The order of the low levels of BeH₆⁸⁺ (centred octahedron, R = 2.5 bohr)

Two electrons move in the continuum around fixed nuclei: H(1) and H(2) are the poles of a regular octahedron and H(3), H(4), H(5) and H(6) go round its equator, all at a distance R from Be at its centre, where R = 2.5. In atomic units Ĥ = h₁ + h₂ + 1/r₁₂, with h = −∇²/2 − 4/r_Be − 1/r_H(1) − 1/r_H(2) − 1/r_H(3) − 1/r_H(4) − 1/r_H(5) − 1/r_H(6). Energies omit the nuclear repulsion, 6·4/2.5 + 12·1/3.536 + 3·1/5 ≈ 13.594. The point group is Oh, with Be at (0, 0, 0) and H(1) at (0, 2.50, 0) and the others placed by symmetry. Levels are numbered 1¹A₁g, 2¹A₁g, … in each sector. How much of their order can be proved?

Bounds are rounded outwards (lower ones down, upper ones up). Gaps come from the printed numbers.

The states of h below −2.48 are counted by the eigenvalues above 1 of its Birman–Schwinger kernel. Expanding that in 1428 Sturmians, with a bound on the rest, shows that eigenvalue number 18 is at most 0.968, so there are only 17: 3×a₁g + 3×t₁u + eg + t₂g. Gaussian orbitals |i⟩ approximate those, and eg + 2×a₁g + t₂g + 2×t₁u more allow for correlation. Bounds on their residuals prove h ≥ Σ eᵢ|i⟩⟨i| − 2.48(1 − P), where P projects on all 30. These are the main ones used below, with their radius about the centre of charge, their mean inverse distance from each kind of centre (which shows where they sit) and their e:

orbital | √⟨r²⟩ | ⟨1/r_Be⟩ | ⟨1/r_H(1)⟩ | e
1a₁g | 0.433 | 4.00 | 0.40 | −10.402
2a₁g | 1.60 | 1.00 | 0.40 | −4.404
1t₁u | 1.36 | 1.00 | 0.40 | −4.404
1eg | 2.29 | 0.50 | 0.45 | −3.404
2t₁u | 2.5 | 0.60 | 0.43 | −3.143

Without repulsion a configuration has its bare energy, the sum of its e. A state with an electron outside P is only known to lie above −10.402 − 2.48 = −12.882, a ceiling on every bound from these orbitals. Bazley's projection restores part of the repulsion: by Cauchy–Schwarz, 1/r₁₂ is at least the operator that is (Q r₁₂ Q)⁻¹ on a set Q of configurations and 0 elsewhere, so that replacement lowers every level. Here Q holds all 900 products, and the true Ĥ in the same space gives upper bounds (30 s). Each gap is relative to the level's distance below the one-electron ion at −10.400.

level | leading configuration (uncertified) | its bare energy | lower | upper | gap
1¹A₁g | (1a₁g)² 98% | −10.402 − 10.402 = −20.804 | −18.684 | −18.441 | 3.0%
1³A₁g | 1a₁g 2a₁g 97% | −10.402 − 4.404 = −14.806 | −14.102 | −14.090 | 0.33%
2¹A₁g | 1a₁g 2a₁g 91% | −10.402 − 4.404 = −14.806 | −14.013 | −13.965 | 1.3%
1³T₁u | 1a₁g 1t₁u 94% | −10.402 − 4.404 = −14.806 | −13.987 | −13.972 | 0.42%
1¹T₁u | 1a₁g 1t₁u 90% | −10.402 − 4.404 = −14.806 | −13.931 | −13.904 | 0.77%
1³Eg | 1a₁g 1eg over 99% | −10.402 − 3.404 = −13.806 | −13.333 | −13.313 | 0.69%
1¹Eg | 1a₁g 1eg over 99% | −10.402 − 3.404 = −13.806 | −13.332 | −13.312 | 0.69%
2³T₁u | 1a₁g 2t₁u 93% | −10.402 − 3.143 = −13.545 | −13.010 | −12.971 | 1.5%

The same calculation puts every other level at −12.966 or above, so exactly 2·1 + 1·2 + 2·3 + 1·6 + 2·9 = 34 states lie lower, counting each level's spin and spatial degeneracy. The proved order is 1¹A₁g < 1³A₁g < {2¹A₁g, 1³T₁u} < 1¹T₁u < {1³Eg, 1¹Eg} < 2³T₁u, with overlapping enclosures in braces.

Separate Temple–Lehmann bounds with correlated Gaussians narrow 1¹A₁g to [−18.4556088, −18.4555821], 1³A₁g to [−14.093886, −14.093481] and 1³T₁u to [−13.97727, −13.97464].

Where one configuration makes up at least half of both a triplet and a singlet of the same symmetry, the best of these enclosures test Hund's rule. The means are those of the pure configuration in each spin:

configuration | levels | ⟨r₁₂⟩ | ⟨1/r₁₂⟩ | singlet − triplet | lower level
1a₁g 2a₁g | 1³A₁g, 2¹A₁g | 1.55, 1.53 | 0.754, 0.930 | [0.080481, 0.128886] | triplet
1a₁g 1t₁u | 1³T₁u, 1¹T₁u | 1.34, 1.27 | 0.902, 1.04 | [0.04364, 0.07327] | triplet
1a₁g 1eg | 1³Eg, 1¹Eg | 2.23, 2.23 | 0.501, 0.503 | [−0.019, 0.021] | undecided